Entropy of a four-state model with anisotropic exclusions on the square lattice

Each site of the infinite square lattice is in one of the states a, b, c, d. Neighbours along x may not form the pairs cc, cd or dd, and neighbours along y may not form the pairs bc, bd or cd, in either order. All allowed configurations have weight 1. Bound κ = lim Z^(1/N), where Z sums these weights on a rectangle of N sites with free boundaries. The entropy per site is ln κ.

Bounds are rounded outwards (lower ones down, upper ones up). Gaps and percentages come from the printed numbers.

Let λₙ and μₙ be the growth factors of Z per row on an open strip and on a cylinder, with rows of n sites along x. Building Z column by column instead uses a matrix S that is symmetric, because the weights are mirror symmetric. Rayleigh's principle for S, with half of a strip as trial vector, gives κ^(n−m) ≥ λₙ/λₘ for odd m < n, and tr Sⁿ gives κⁿ ≤ μₙ for even n (Calkin–Wilf).

Each growth factor is the top eigenvalue of a transfer matrix T. Rows equivalent under spatial symmetry or exchanging c with d form one class. Entry (i, j) sums the weights of all rows of class j that can follow one of class i. Rows that are forbidden, or that nothing can follow, are left out.

Strip of 1, on a, b, c: T = [1 1 2; 1 1 0; 1 0 1] has the characteristic factor x² − 2x − 2, so λ₁ = 1 + √3 ≈ 2.7321.
Strip of 2, on aa, ab, ac, bb, bc: T = [1 2 4 1 4; 1 2 2 1 2; 1 1 3 0 1; 1 2 0 1 0; 1 1 1 0 1] has the characteristic factor x³ − 6x² − 6x + 8, so λ₂ ≈ 6.7160. Closing it changes nothing, so μ₂ = λ₂.
Strip of 3, on aaa, aab, aac, aba, abb, abc, aca, acb, bab, bac, bbb, bbc, bcb, cac, cad, cbc, cbd: T = [1 2 4 1 2 4 2 4 1 4 1 4 2 2 2 2 2; 1 2 2 1 2 2 2 4 1 2 1 2 2 0 0 0 0; 1 1 3 1 1 3 2 2 0 1 0 1 0 1 1 1 1; 1 2 4 1 2 4 0 0 1 4 1 4 0 2 2 2 2; 1 2 2 1 2 2 0 0 1 2 1 2 0 0 0 0 0; 1 1 3 1 1 3 0 0 0 1 0 1 0 1 1 1 1; 1 2 4 0 0 0 1 2 1 4 0 0 1 2 2 0 0; 1 2 2 0 0 0 1 2 1 2 0 0 1 0 0 0 0; 1 2 0 1 2 0 2 4 1 0 1 0 2 0 0 0 0; 1 1 1 1 1 1 2 2 0 1 0 1 0 0 0 0 0; 1 2 0 1 2 0 0 0 1 0 1 0 0 0 0 0 0; 1 1 1 1 1 1 0 0 0 1 0 1 0 0 0 0 0; 1 2 0 0 0 0 1 2 1 0 0 0 1 0 0 0 0; 1 0 2 1 0 2 2 0 0 0 0 0 0 1 0 1 0; 1 0 2 1 0 2 2 0 0 0 0 0 0 0 1 0 1; 1 0 2 1 0 2 0 0 0 0 0 0 0 1 0 1 0; 1 0 2 1 0 2 0 0 0 0 0 0 0 0 1 0 1] maps (52, 35, 30, 43, 25, 24, 29, 19, 24, 20, 15, 14, 13, 17, 17, 14, 14) to (890, 590, 509, 730, 430, 413, 494, 326, 414, 339, 254, 243, 226, 292, 292, 234, 234), so 234/14 ≤ λ₃ ≤ 226/13. Numerically, λ₃ ≈ 17.056.
Cylinder of 3, on aaa, aab, aac, abb, abc, bbb, bbc: T = [1 3 6 3 12 1 6; 1 3 4 3 8 1 4; 1 2 5 1 6 0 1; 1 3 2 3 4 1 2; 1 2 3 1 4 0 1; 1 3 0 3 0 1 0; 1 2 1 1 2 0 1] has the characteristic factor x³ − 14x² − 32x + 64, so μ₃ ≈ 15.772.
Cylinder of 4, on aaaa, aaab, aaac, aabb, aabc, abab, abac, abbb, abbc, abcb, acac, acad, acbc, acbd, bbbb, bbbc, bcbc, bcbd: T = [1 4 8 4 16 2 8 4 16 8 4 4 8 8 1 8 4 4; 1 4 6 4 12 2 6 4 12 6 2 2 4 4 1 6 2 2; 1 3 7 2 10 1 5 1 6 3 3 3 4 4 0 1 1 1; 1 4 4 4 8 2 4 4 8 4 0 0 0 0 1 4 0 0; 1 3 5 2 8 1 3 1 4 3 1 1 2 2 0 1 1 1; 1 4 4 4 8 2 4 4 8 4 2 2 4 4 1 4 2 2; 1 3 5 2 6 1 5 1 6 1 2 2 2 2 0 1 0 0; 1 4 2 4 4 2 2 4 4 2 0 0 0 0 1 2 0 0; 1 3 3 2 4 1 3 1 4 1 0 0 0 0 0 1 0 0; 1 3 3 2 6 1 1 1 2 3 1 1 2 2 0 1 1 1; 1 2 6 0 4 1 4 0 0 2 3 2 2 0 0 0 1 0; 1 2 6 0 4 1 4 0 0 2 2 3 0 2 0 0 0 1; 1 2 4 0 4 1 2 0 0 2 1 0 2 0 0 0 1 0; 1 2 4 0 4 1 2 0 0 2 0 1 0 2 0 0 0 1; 1 4 0 4 0 2 0 4 0 0 0 0 0 0 1 0 0 0; 1 3 1 2 2 1 1 1 2 1 0 0 0 0 0 1 0 0; 1 2 2 0 4 1 0 0 0 2 1 0 2 0 0 0 1 0; 1 2 2 0 4 1 0 0 0 2 0 1 0 2 0 0 0 1] maps (59, 45, 33, 30, 25, 36, 25, 22, 17, 20, 19, 19, 14, 14, 13, 12, 11, 11) to (2388, 1808, 1340, 1228, 1008, 1460, 1018, 880, 686, 808, 757, 757, 565, 565, 532, 486, 449, 449), so 757/19 ≤ μ₄ ≤ 1228/30. Numerically, μ₄ ≈ 40.423.

Each eigenvalue lies between a Rayleigh quotient and the largest ratio (Tv)ᵢ/vᵢ of a positive vector (Collatz–Wielandt), and what follows uses those enclosures unrounded, or the exact values. The table takes the best m, and gives the least gap so far in ln κ over the entropy, Δ ≈ 0.924 per site. The time at n = 5 includes finding μ₅.
n | m | κ ≥ | κ ≤ | gap/Δ | time
2 | 1 | 2.4582 | 2.5916 | 5.7% | <0.01 s
3 | 1 | 2.4986 | – | 4.0% | <0.01 s
4 | 3 | 2.5128 | 2.5215 | 0.37% | <0.01 s
5 | 3 | 2.5170 | – | 0.19% | 0.01 s
6 | 5 | 2.51860 | 2.51938 | 0.034% | 0.05 s
7 | 5 | 2.51904 | – | 0.015% | 0.04 s
8 | 7 | 2.519200 | 2.519276 | 0.0033% | 1 s
9 | 7 | 2.519246 | – | 0.0013% | 1 s

Parity matters here: λ₃/λ₂ = 2.540 exceeds κ and μ₃^(1/3) = 2.508 is below κ. In ln κ, the row n = 4 lies 0.28% of Δ below the best lower bound and 0.095% above the best upper one, whereas the naive λ₄^(1/4) = 2.559 lies 1.7% above the upper. Strips and cylinders with rows along y give 2.5190 ≤ κ ≤ 2.5206 up to n = 6.

Altogether 2.519246 ≤ κ ≤ 2.519276, so 0.923959 ≤ ln κ ≤ 0.923972. Averaging each interaction independently, like Pauling, gives κ ≈ 4 × 3/4 × 5/8 = 1.8750, whose logarithm lies 32% of Δ below the lower bound.